Casimir bounds for Cr₁₂ as a polyhedron of 4 triangles, 5 quadrilaterals and 2 pentagons

All 12 sites are Cr³⁺ (s = 3/2). H = Σ J Sᵢ·Sⱼ over 21 bonds (model values, cm⁻¹):
J = 16 on 1–12, 2–3, 3–4, 3–5, 4–5, 4–10, 6–7, 8–9, 9–10, 9–11, 10–11
J = 10 on 1–2, 1–6, 2–11, 3–6, 5–6, 5–8, 7–8, 7–12, 9–12, 11–12
Bound E₀, the lowest of its 1.7×10⁷ energies, by splitting H into solvable pieces.

Bounds, including those in the coupled state's steps, are rounded outwards (lower ones down, upper ones up). Gaps, the slack and its shares come from the printed numbers.

If H is a sum of pieces, E₀ is at least the sum of their lowest eigenvalues. S(A) sums the spins on the sites A, so S(A)² = Σ s(s+1) + 2Σ Sᵢ·Sⱼ. Two such spins of sizes a and b, coupled to c (written a ⊗ b → c), have S(A)·S(B) = [c(c+1) − a(a+1) − b(b+1)]/2. Images are under (1 7)(2 8)(3 9)(4 10)(5 11)(6 12).

Minimizing each bond, E₀ ≥ −10×10×(3/2)×(3/2 + 1) − 11×16×(3/2)×(3/2 + 1) = −1035. That would need S₃·S(2,4,5,6) = −4×3.75 = −15, below its minimum −10.5.

A star is a site with some of its neighbours. A linear program shares the couplings among stars:
  10 S₆·S(1,3,5,7) ≥ −10×(3/2)×(6 + 1) = −105; likewise S₁₂·S(1,7,9,11)
  2 S₂·S(1,3,11) ≥ −2×(3/2)×(9/2 + 1) = −16.5; likewise S₈·S(5,7,9)
  8 S₃·S(2,4,5) ≥ −8×(3/2)×(9/2 + 1) = −66; likewise S₉·S(8,10,11)
  8 S₄·S(3,5,10) ≥ −8×(3/2)×(9/2 + 1) = −66; likewise S₁₀·S(4,9,11)
  8 S₅·S(3,4,8) ≥ −8×(3/2)×(9/2 + 1) = −66; likewise S₁₁·S(2,9,10)
  2 S₁·S(2,12) ≥ −2×(3/2)×(3 + 1) = −12; likewise S₇·S(6,8)
  6 S₂·S(1,3) ≥ −6×(3/2)×(3 + 1) = −36; likewise S₈·S(7,9)
  4 S₁·S₁₂ ≥ −4×(3/2)×(3/2 + 1) = −15; likewise S₆·S₇
Pairs in several pieces get their full J: 6 + 2×2 = 10 on 1–2; 10 + 4 + 2 = 16 on 1–12; 8 + 6 + 2 = 16 on 2–3; 8 + 2 = 10 on 2–11; 2×8 = 16 on 3–4, 3–5, 4–5, 4–10 (and pairs equivalent by symmetry). So E₀ ≥ −2×105 − 2×16.5 − 2×66 − 2×66 − 2×66 − 2×12 − 2×36 − 2×15 = −765. No weights do better: ⟨Sᵢ·Sⱼ⟩ = −2.25 on 1–2, 1–6, 2–11, 3–4, 3–5, 3–6, 4–10, 5–6, 5–8, 7–8, 7–12, 9–10, 9–11, 9–12, 11–12; −3.75 on 1–12, 2–3, 4–5, 6–7, 8–9, 10–11 obeys all such inequalities at this energy. But it makes S(3,4,5)² = 11.25 + 2×(−2×2.25 − 3.75) = −5.25, below its minimum 0.75.

Adding triangles:
  4 S₆·S(1,3,5,7) ≥ −4×(3/2)×(6 + 1) = −42; likewise S₁₂·S(1,7,9,11)
  10 S₂·S(1,3,11) ≥ −10×(3/2)×(9/2 + 1) = −82.5; likewise S₈·S(5,7,9)
  6 S₃·S(2,6) ≥ −6×(3/2)×(3 + 1) = −36; likewise S₉·S(8,12)
  8 S(3,4,5)² ≥ 8×(1/2)×(3/2) = 6; likewise S(9,10,11)²
  6 S₆·S(1,7) ≥ −6×(3/2)×(3 + 1) = −36; likewise S₁₂·S(1,7)
  6 S₆·S(5,7) ≥ −6×(3/2)×(3 + 1) = −36; likewise S₁₂·S(1,11)
  16 S₄·S₁₀ ≥ −16×(3/2)×(3/2 + 1) = −60
Pairs in several pieces get their full J: 6 + 4 = 10 on 1–6, 3–6, 5–6; 2×6 + 4 = 16 on 1–12; 10 + 6 = 16 on 2–3 (and pairs equivalent by symmetry). Subtract the squares' s(s+1) terms, 48×3.75 = 180. So E₀ ≥ −2×42 − 2×82.5 − 2×36 + 2×6 − 2×36 − 2×36 − 60 − 180 = −693. Bicliques such as S(1,3)·S(2,6) gain nothing.

Any state's mean energy bounds E₀ from above. A collinear state with 2, 4, 6, 8, 10, 12 down frustrates 3–5, 4–10, 9–11 and gives −8×36 − 10×22.5 + 3×36 = −405. In a coupled state Sᵢ acts as gᵢS(A) (projection theorem), with g = 1 at first. Joining A to B adds the energy K times the product S(A)·S(B), where K = Σ J gᵢgⱼ over the bonds between them:
  Align S(1,11) to 3: g = 1/2.
  Align S(3,5) to 3: g = 1/2, inner bonds 16×2.25 = 36.
  Align S(6,12) to 3: g = 1/2.
  Align S(8,10) to 3: g = 1/2.
  S(3,5) with S₄, 3 ⊗ 3/2 → 3/2: product (3.75 − 12 − 3.75)/2 = −6, K = 2×16×(1/2) = 16, energy −96; g scales by (12 − 6)/3.75 = 8/5 and −3/5.
  S(8,10) with S₉, 3 ⊗ 3/2 → 3/2: product (3.75 − 12 − 3.75)/2 = −6, K = 2×16×(1/2) = 16, energy −96; g scales by (12 − 6)/3.75 = 8/5 and −3/5.
  S(1,11) with S(3,4,5), 3 ⊗ 3/2 → 9/2: product (24.75 − 12 − 3.75)/2 = 4.5, K = 0, energy 0; g scales by (12 + 4.5)/24.75 = 2/3 and 1/3.
  S(1,3,4,5,11) with S₂, 9/2 ⊗ 3/2 → 3: product (12 − 24.75 − 3.75)/2 = −8.25, K = 2×10×(1/3) + 16×(4/15) = 164/15, energy −90.2; g scales by (24.75 − 8.25)/12 = 11/8 and −3/8.
  S(1…5,11) with S₇, 3 ⊗ 3/2 → 9/2: product (24.75 − 12 − 3.75)/2 = 4.5, K = 0, energy 0; g scales by (12 + 4.5)/24.75 = 2/3 and 1/3.
  S(6,12) with S(8,9,10), 3 ⊗ 3/2 → 9/2: product (24.75 − 12 − 3.75)/2 = 4.5, K = 10×(−3/5)×(1/2) = −3, energy −13.5; g scales by (12 + 4.5)/24.75 = 2/3 and 1/3.
  S(1…5,7,11) with S(6,8,9,10,12), 9/2 ⊗ 9/2 → 0: product (0 − 24.75 − 24.75)/2 = −24.75, K = 6257/675, energy < −229.42.
So E₀ ≤ 36 − 2×96 − 90.2 − 13.5 − 229.42 = −489.12, with S = 0.

method | certified E₀ | relative gap to −535.49
21 bonds | ≥ −1035.00 | 93%
+ 90 stars | ≥ −765.00 | 43%
+ 4 triangles | ≥ −693.00 | 29%
+ 7 bicliques | ≥ −693.00 | 29%
+ mixtures of S(A)², S(B)², S(A)·S(B) on pairs, ≤ 6 connected sites, stars or bicliques (0.5 s) | ≥ −604.94 | 13%
SDP, ⟨O†O⟩ ≥ 0 for O linear in the spins (36 moments, <0.1 s) | ≥ −713.31 | 33%
SDP, O quadratic (1167 moments, 1 s) | ≥ −551.19 | 2.9%
collinear | ≤ −405.00 | 24%
coupled | ≤ −489.12 | 8.7%
matrix-product state (80 multiplets kept, S = 0, 2 s) | ≤ −535.49 | 0

Uncertified ⟨Sᵢ·Sⱼ⟩, averaged over images, in the matrix-product state (coupled state in brackets): −2.32 (−2.48) on 1–2, −2.40 (−2.64) on 1–6, −2.84 (−2.64) on 1–12, −2.83 (−2.60) on 2–3, −2.10 (−2.18) on 2–11, −1.40 (−3.00) on 3–4, 0.01 (1.88) on 3–5, −1.84 (−1.68) on 3–6, −2.38 (−2.51) on 4–5, −1.82 (1.21) on 4–10, −1.56 (−2.27) on 5–6. The last split's slack, −535.49 + 693 = 157.51, divides among its pieces by how far their means in that state (from unrounded correlations) exceed their minima:
piece | mean | minimum | share with images
8 S(3,4,5)² | 29.8 | 6 | 30%
16 S₄·S₁₀ | −29 | −60 | 20%
10 S₂·S(1,3,11) | −72.6 | −82.5 | 13%
6 S₆·S(5,7) | −26.4 | −36 | 12%
6 S₃·S(2,6) | −28.0 | −36 | 10%
4 S₆·S(1,3,5,7) | −34.5 | −42 | 10%
6 S₆·S(1,7) | −31.5 | −36 | 6%
Rounding makes the shares total 101%.